Cutting a C₁₄H₁₄ non-Kekulé diradical with one hexagon into fragments: lower bounds in the Hubbard model

The molecule is C₁₄H₁₄, with the SMILES [CH2]C(=C)C=C1C([CH2])=CC=CC1=CC=C. Its 14 carbons, numbered in that order, have one π orbital each, and the 14 bonds are 1–2–3, 4–5–6–7, 8–9–…–14, 2–4, 5–11 and 6–8. The Hamiltonian is H = −t Σ hᵢⱼ + U Σ nᵢ↑nᵢ↓, where hᵢⱼ = Σσ (c†ᵢσ cⱼσ + h.c.) hops along a bond. Here t = 1 and U = 4, so energies are in units of t.

We bound E₀, the lowest energy of this finite lattice model with 14 π electrons, using interacting pieces of at most six atoms.

Bounds are rounded outwards (lower ones down, upper ones up, after a tiny safety margin that can shift even round values), unless marked “about”. Gaps and percentages come from the printed numbers.

From above, the best determinant found, which breaks spin symmetry with |n↑ − n↓| up to 0.89, gives −6.471 and a matrix-product state of bond dimension 200 gives E₀ ≤ −7.762, with a hopping energy of −13.1. For a lower bound, put xᵢ = nᵢ − 1 and qᵢ = xᵢ²/2. Since Σxᵢ = 0, the on-site terms equal 4Σqᵢ. If H is cut into pieces, E₀ is at least the sum of their lowest eigenvalues, each taken over all electron numbers N and spins S (Anderson's bound).

Start with the bonds. Each term is shared equally among those of the 14 pieces that contain it. Like pieces share a row.

piece | how many | N, S | energy ≥
−h₁₂ + 4q₁ + (4/3)q₂ | 3 | 2, 0 | −1.0704
−h₂₄ + (4/3)q₂ + 2q₄ | 5 | 2, 0 | −1.3334
−h₅₆ + (4/3)(q₅ + q₆) | 2 | 2, 0 | −1.4416
−h₈₉ + 2(q₈ + q₉) | 3 | 2, 0 | −1.2361
−h₁₃,₁₄ + 2q₁₃ + 4q₁₄ | 1 | 2, 0 | −1.0001

So E₀ ≥ −3×1.0704 − 5×1.3334 − 2×1.4416 − 3×1.2361 − 1.0001 = −17.4698. The pieces' ground states disagree: ⟨q₆⟩ is 0.111 in {6, 7} but 0.171 in {5, 6} (the symmetry-averaged trial state has 0.123). Moving a little of a term to the piece where it contributes the higher energy raises the sum.

The next table tunes the shares, then adds a free-electron piece that spans the whole graph (its minimum is −Σ|one-electron levels|), and then lets overlapping pieces trade terms Sᵢ·Sⱼ, xᵢxⱼ and longer hops that cancel in the sum. A piece that lies inside a larger one is dropped. A linking piece is a bond that those rings miss, with its neighbours if that makes at most six.

pieces | how many | atoms in each | equal | tuned | free piece | trades | gap/hopping energy | seconds
bonds | 14 | 2 | −17.47 | −17.31 | −13.58 | −13.58 | 44% | 2.3
stars (an atom and its neighbours) | 10 | 3–4 | −10.39 | −9.03 | −9.03 | −8.89 | 8.6% | 4.1
connected triples | 18 | 3 | −11.51 | −10.54 | −10.42 | −10.33 | 20% | 6.0
hexagons with linking pieces | 6 | 4–6 | −10.03 | −8.47 | −8.47 | −8.32 | 4.3% | 10
connected sets of four | 25 | 4 | −11.59 | −8.79 | −8.79 | −8.55 | 6.0% | 22
bonds with all their neighbours | 10 | 4–6 | −10.27 | −8.51 | −8.51 | −8.34 | 4.4% | 23

For the hexagons with linking pieces, the three steps remove 69%, 0% and 7% of the equal shares' gap. Without the free piece, the tuned bonds do worse than simply dropping U, which gives about −16.77.

Here is a whole certificate on the hexagons with linking pieces, with the shares from the column “tuned” rounded. A piece's slack is its mean in the trial state less its bound.

piece | copies | N, S | energy ≥ | slack
−(h₁₂ + h₂₃) − 0.95h₂₄ − 0.25h₄₅ + 4(q₁ + q₃) + 4.05q₂ + 2.4q₄ − 0.25q₅ | 1 | 4, 1 or 6, 1 | −1.837 | 0.064
−0.05h₂₄ − 0.75h₄₅ − 0.5(h₅₆ + h₅,₁₁) − 0.05q₂ + 1.6q₄ + 4.15q₅ + 0.05(q₆ + q₁₁) | 1 | 4, 1 or 6, 1 | −1.101 | 0.192
−0.5h₅₆ − h₆₇ − 0.6h₆₈ − 0.05q₅ + 3.95q₆ + 4q₇ + 0.15q₈ | 1 | 4, 1 | −1.279 | 0.093
−0.4(h₆₈ + h₁₀,₁₁) − (h₈₉ + h₉,₁₀) + 3.85q₈ + 4q₉ + 3.7q₁₀ + 0.1q₁₁ | 1 | 5, 1/2 | −1.696 | 0.133
−0.5h₅,₁₁ − 0.6h₁₀,₁₁ − 0.75h₁₁,₁₂ − 0.1h₁₂,₁₃ + 0.15q₅ + 0.3q₁₀ + 4.05q₁₁ + 1.85q₁₂ − 0.1q₁₃ | 1 | 4, 1 or 6, 1 | −1.196 | 0.206
−0.25h₁₁,₁₂ − 0.9h₁₂,₁₃ − h₁₃,₁₄ − 0.2q₁₁ + 2.15q₁₂ + 4.1q₁₃ + 4q₁₄ | 1 | 4, 0 | −1.408 | 0.067

So E₀ ≥ −1.837 − 1.101 − 1.279 − 1.696 − 1.196 − 1.408 = −8.517. The slacks add up to 0.755, which is this certificate's gap, and 27% of that lies in the piece on {5, 10, 11, 12, 13}. The best entry in the table of all the cuts gives −8.32 ≤ E₀ ≤ −7.762.